Three-index conditions on a few orbitals: disulfur dinitride (N₂S₂), (10e, 10o)

The model geometry is planar D2h, with these bond lengths in Å: N1–S1, N2–S1, N1–S2, N2–S2 1.65. Angle: N2–S1–N1 90°. H is the Coulomb Hamiltonian of 10 electrons in the 10 natural orbitals of a ¹Ag CASSCF/cc-pVDZ solution, with 18 inner orbitals (6 ag, 2 b₂g, 1 b₃g, 4 b₁u, 3 b₂u, 2 b₃u) kept full. This finite model is defined by its integrals in double precision, and its lower bounds say nothing about the continuum.

Orbitals (D2h labels; main atomic weights):
1 (ag): σ(N–S); S 3p 53%, N 2p 39%
2 (b₃g): σ(N–S); N 2p 54%, S 3p 44%
3 (b₁u): σ(N–S); S 3p 49%, N 2p 48%
4 (b₂u): σ(N–S); N 2p 72%, S 3p 21%
5 (b₁g): nonbonding π; N 2p 97%
6 (b₃u): π*(N–S); N 2p 65%, S 3p 33%
7 (ag): σ*(N–S); N 2p 34%, S 3p 33%
8 (b₁u): σ*(N–S); N 2p 43%, S 3p 34%
9 (b₃g): σ*(N–S); S 3p 54%, N 2p 43%
10 (b₂u): σ*(N–S); S 3p 55%, N 2s 17%, non-valence 15%

The determinant Φ with occupations |2222200000⟩ lies at −903.7988 hartree. E is H's lowest singlet eigenvalue, in millihartree (mEh) from there, and −E will be called the correlation energy. On which orbitals must T1 and T2′ be imposed to mend the DQG lower bound?

Energy bounds are rounded outwards (lower ones down, upper ones up). The gaps and percentages that follow come from the printed numbers.

⟨H⟩ is linear in the one- and two-electron density matrices (the moments), so its minimum under conditions that every state obeys is a lower bound, here certified in interval arithmetic. The minimizing moments are called the optimum. With annihilators a, occupations n = a†a and their total N, ⟨B†B⟩ ≥ 0 for any linear combination B of monomials aa (D), a†a† (Q) or a†a (G). For aaa (T1) or a†aa (T2), the three-electron terms cancel in ⟨B†B + BB†⟩ ≥ 0. T2′ is ⟨B†B + CC†⟩ ≥ 0, where C is of type a†aa and B adds single annihilators to it. The moments are spin-invariant, and obey the sum rules ⟨X(N − 10)⟩ = ⟨XS_z⟩ = 0 for X = 1 or a†a.

Full CI (2,584 ¹Ag functions) gives a state Ψ with the leading weights |2222200000⟩ 0.892, |2222020000⟩ 0.037, |2221111000⟩ 0.0091, |2212110010⟩ 0.0065, |2122110100⟩ 0.0063, |2112200110⟩ 0.0051 and occupations 1.983, 1.968, 1.968, 1.962, 1.892, 0.108, 0.035, 0.031, 0.029, 0.024. Ψ proves E ≤ −174.583 and is numerically exact, so a lower bound's gap to that is its own slack. DQG gives E ≥ −192.13 in 0.3 s, a gap of 17.547 mEh, or 10% of the correlation energy.

Restricted to k orbitals, T1 and T2′ are matrices with one row for each operator, or k(2k² − k + 1) spin-adapted rows. The DQG optimum, with (uncertified) occupations 1.976, 1.964, 1.959, 1.959, 1.881, 0.120, 0.036, 0.037, 0.036, 0.032, violates them by over 10⁻⁵ on 1 of the 45 pairs, 32 of the 120 triples and 124 of the 210 quadruples of orbitals. An eigenvalue is the least value of a condition's mean square over B with coefficients of norm 1. Each line below adds the conditions on one of the most violated sets to DQG, or on all sets of a size at once, as separate matrices.
orbitals | rows | lowest eigenvalue | E ≥ | DQG gap closed
{2,10} | 14 | −0.0010 | −192.13 | 0%
{2,7,10} | 48 | −0.0041 | −192.08 | 0.3%
{2,5,6} | 48 | −0.0029 | −192.02 | 0.6%
{2,4,10} | 48 | −0.0026 | −192.11 | 0.1%
{1,5,6,10} | 116 | −0.011 | −191.46 | 3.8%
{2,5,6,8} | 116 | −0.0088 | −191.20 | 5.3%
{2,4,9,10} | 116 | −0.0076 | −191.96 | 1.0%
{1,4,7,10} | 116 | −0.0066 | −191.85 | 1.6%
all pairs | 630 | – | −192.13 | 0%
all triples | 5760 | – | −191.67 | 2.6%

Now grow the best of those quadruples, 2 [σ(N–S)], 5 [nonbonding π], 6 [π*(N–S)] and 8 [σ*(N–S)], by adding each time the orbital that exposes the lowest eigenvalue. The DQG optimum violates T1 on the set. For B = a₈↓a₆↑a₅↑ (braces are anticommutators), {B†, B} = n₅↑n₆↑n₈↓ + (1−n₅↑)(1−n₆↑)(1−n₈↓) = 1 − n₅↑ − n₆↑ − n₈↓ + n₅↑n₆↑ + n₅↑n₈↓ + n₆↑n₈↓ has the mean 0.0013 in Ψ, but −0.0010 in that optimum.
The DQG optimum violates T2′ on the set. Take B₁ = a†₂↓a₅↓a₅↑ and B₂ = a†₈↑a₆↑a₅↑.
rounded mean of | Ψ | DQG
{B₁†, B₁} = (1−n₂↓)n₅↑n₅↓ + n₂↓(1−n₅↑)(1−n₅↓) = n₂↓ − n₂↓n₅↑ − n₂↓n₅↓ + n₅↑n₅↓ | 0.0513 | 0.0555
{B₂†, B₂} = n₅↑n₆↑(1−n₈↑) + (1−n₅↑)(1−n₆↑)n₈↑ | 0.0013 | 0.0004
{B₁†, B₂} = [n₅↑ + (1−n₅↑)]a†₅↓a†₈↑a₆↑a₂↓ = a†₅↓a†₈↑a₆↑a₂↓ | 0.0043 | 0.0096
In the last column the cross term's size exceeds the Cauchy–Schwarz limit √(0.0555×0.0004) = 0.0047. For B = B₁ − 4B₂, ⟨B†B + BB†⟩ = 0.0555 + 16×0.0004 − 8×0.0096 = −0.0149, against 0.0377 in Ψ. With 116 rows on {2,5,6,8} (0.3 s), E ≥ −191.20: 5.3% of the DQG gap is closed.

Adding orbital 1, 3, 4, 7, 9 or 10 would expose an eigenvalue of −0.00070, −0.0051, −0.0036, −0.0011, −0.00079 or −0.0036, so 3 [σ(N–S)] is next. The previous optimum violates T1 on the enlarged set. Take B₁ = a₆↑a₃↓a₃↑ and B₂ = a₆↑a₅↓a₅↑.
rounded mean of | Ψ | optimum
{B₁†, B₁} = n₃↑n₃↓n₆↑ + (1−n₃↑)(1−n₃↓)(1−n₆↑) = 1 − n₃↑ − n₃↓ − n₆↑ + n₃↑n₃↓ + n₃↑n₆↑ + n₃↓n₆↑ | 0.05251 | 0.05350
{B₂†, B₂} = n₅↑n₅↓n₆↑ + (1−n₅↑)(1−n₅↓)(1−n₆↑) | 0.00035 | 0.00021
{B₁†, B₂} = [n₆↑ + (1−n₆↑)]a†₃↑a†₃↓a₅↓a₅↑ = a†₃↑a†₃↓a₅↓a₅↑ | 0.00191 | 0.00457
In the last column the cross term's size exceeds the Cauchy–Schwarz limit √(0.05350×0.00021) = 0.00335. For B = B₁ − 9B₂, ⟨B†B + BB†⟩ = 0.05350 + 81×0.00021 − 18×0.00457 = −0.01175, against 0.04648 in Ψ.
The previous optimum violates T2′ on the enlarged set. Take B₁ = a†₅↓a₆↑a₃↑ and B₂ = a†₃↓a₆↑a₅↑.
rounded mean of | Ψ | optimum
{B₁†, B₁} = n₃↑(1−n₅↓)n₆↑ + (1−n₃↑)n₅↓(1−n₆↑) = n₅↓ − n₃↑n₅↓ + n₃↑n₆↑ − n₅↓n₆↑ | 0.0520 | 0.0526
{B₂†, B₂} = (1−n₃↓)n₅↑n₆↑ + n₃↓(1−n₅↑)(1−n₆↑) | 0.0010 | −0.0001
{B₁†, B₂} = −[n₆↑ + (1−n₆↑)]a†₃↑a†₃↓a₅↓a₅↑ = −a†₃↑a†₃↓a₅↓a₅↑ | −0.0019 | −0.0046
The last column's −0.0001 for B₂ is already impossible, and the cross term makes it worse. For B = B₁ + 7B₂, ⟨B†B + BB†⟩ = 0.0526 − 49×0.0001 − 14×0.0046 = −0.0167, against 0.0744 in Ψ. With 230 rows on {2,3,5,6,8} (0.4 s), E ≥ −191.09: 5.9% of the DQG gap is closed.

Adding orbital 1, 4, 7, 9 or 10 would expose an eigenvalue of −0.0014, −0.0036, −0.00083, −0.0077 or −0.0042, so 9 [σ*(N–S)] is next. The previous optimum violates T1 on the enlarged set. Take B₁ = a₆↑a₃↑a₂↑ and B₂ = a₉↑a₅↑a₂↑.
rounded mean of | Ψ | optimum
{B₁†, B₁} = n₂↑n₃↑n₆↑ + (1−n₂↑)(1−n₃↑)(1−n₆↑) = 1 − n₂↑ − n₃↑ − n₆↑ + n₂↑n₃↑ + n₂↑n₆↑ + n₃↑n₆↑ | 0.0494 | 0.0582
{B₂†, B₂} = n₂↑n₅↑n₉↑ + (1−n₂↑)(1−n₅↑)(1−n₉↑) | 0.0090 | 0.0042
{B₁†, B₂} = [n₂↑ + (1−n₂↑)]a†₃↑a†₆↑a₉↑a₅↑ = a†₃↑a†₆↑a₉↑a₅↑ | −0.0153 | −0.0202
In the last column the cross term's size exceeds the Cauchy–Schwarz limit √(0.0582×0.0042) = 0.0156. For B = B₁ + 3B₂, ⟨B†B + BB†⟩ = 0.0582 + 9×0.0042 − 6×0.0202 = −0.0252, against 0.0386 in Ψ.
The previous optimum violates T2′ on the enlarged set. Take B₁ = a†₆↓a₉↑a₆↑ and B₂ = a†₃↓a₆↑a₅↑.
rounded mean of | Ψ | optimum
{B₁†, B₁} = n₆↑(1−n₆↓)n₉↑ + (1−n₆↑)n₆↓(1−n₉↑) = n₆↓ − n₆↑n₆↓ + n₆↑n₉↑ − n₆↓n₉↑ | 0.0115 | 0.0109
{B₂†, B₂} = (1−n₃↓)n₅↑n₆↑ + n₃↓(1−n₅↑)(1−n₆↑) | 0.0010 | 0.0003
{B₁†, B₂} = −[n₆↑ + (1−n₆↑)]a†₃↓a†₉↑a₆↓a₅↑ = −a†₃↓a†₉↑a₆↓a₅↑ | −0.0004 | −0.0047
In the last column the cross term's size exceeds the Cauchy–Schwarz limit √(0.0109×0.0003) = 0.0018. For B = B₁ + 2B₂, ⟨B†B + BB†⟩ = 0.0109 + 4×0.0003 − 4×0.0047 = −0.0067, against 0.0139 in Ψ. With 402 rows on {2,3,5,6,8,9} (0.6 s), E ≥ −190.13: 11% of the DQG gap is closed.

Adding orbital 1, 4, 7 or 10 would expose an eigenvalue of −0.0026, −0.0020, −0.0012 or −0.0027, so 10 [σ*(N–S)] is next. With 644 rows on {2,3,5,6,8,9,10} (0.7 s), E ≥ −189.80: 13% of the DQG gap is closed.

Adding orbital 1, 4 or 7 would expose an eigenvalue of −0.0092, −0.0063 or −0.0045, so 1 [σ(N–S)] is next. With 968 rows on {1,2,3,5,6,8,9,10} (1.2 s), E ≥ −188.41: 21% of the DQG gap is closed.

Adding orbital 4 or 7 would expose an eigenvalue of −0.0075 or −0.0060, so 4 [σ(N–S)] is next. With 1,386 rows on {1,2,3,4,5,6,8,9,10} (3.6 s), E ≥ −186.01: 35% of the DQG gap is closed.

Orbital 7 [σ*(N–S)] comes last. With 1,910 rows on {1,2,3,4,5,6,7,8,9,10} (4.5 s), E ≥ −175.680: 94% of the DQG gap is closed, and 1.097 mEh (0.63% of the correlation energy) is left.

Leaving one orbital out loses part of the full gain, from DQG to T1 and T2′ on all orbitals:
orbital | occupation in Ψ | E ≥ | share of the full gain lost
1 [σ(N–S)] | 1.983 | −184.98 | 57%
2 [σ(N–S)] | 1.968 | −185.74 | 61%
3 [σ(N–S)] | 1.968 | −184.68 | 55%
4 [σ(N–S)] | 1.962 | −186.42 | 65%
5 [nonbonding π] | 1.892 | −183.30 | 46%
6 [π*(N–S)] | 0.108 | −183.29 | 46%
7 [σ*(N–S)] | 0.035 | −186.01 | 63%
8 [σ*(N–S)] | 0.031 | −185.22 | 58%
9 [σ*(N–S)] | 0.029 | −184.95 | 56%
10 [σ*(N–S)] | 0.024 | −185.14 | 58%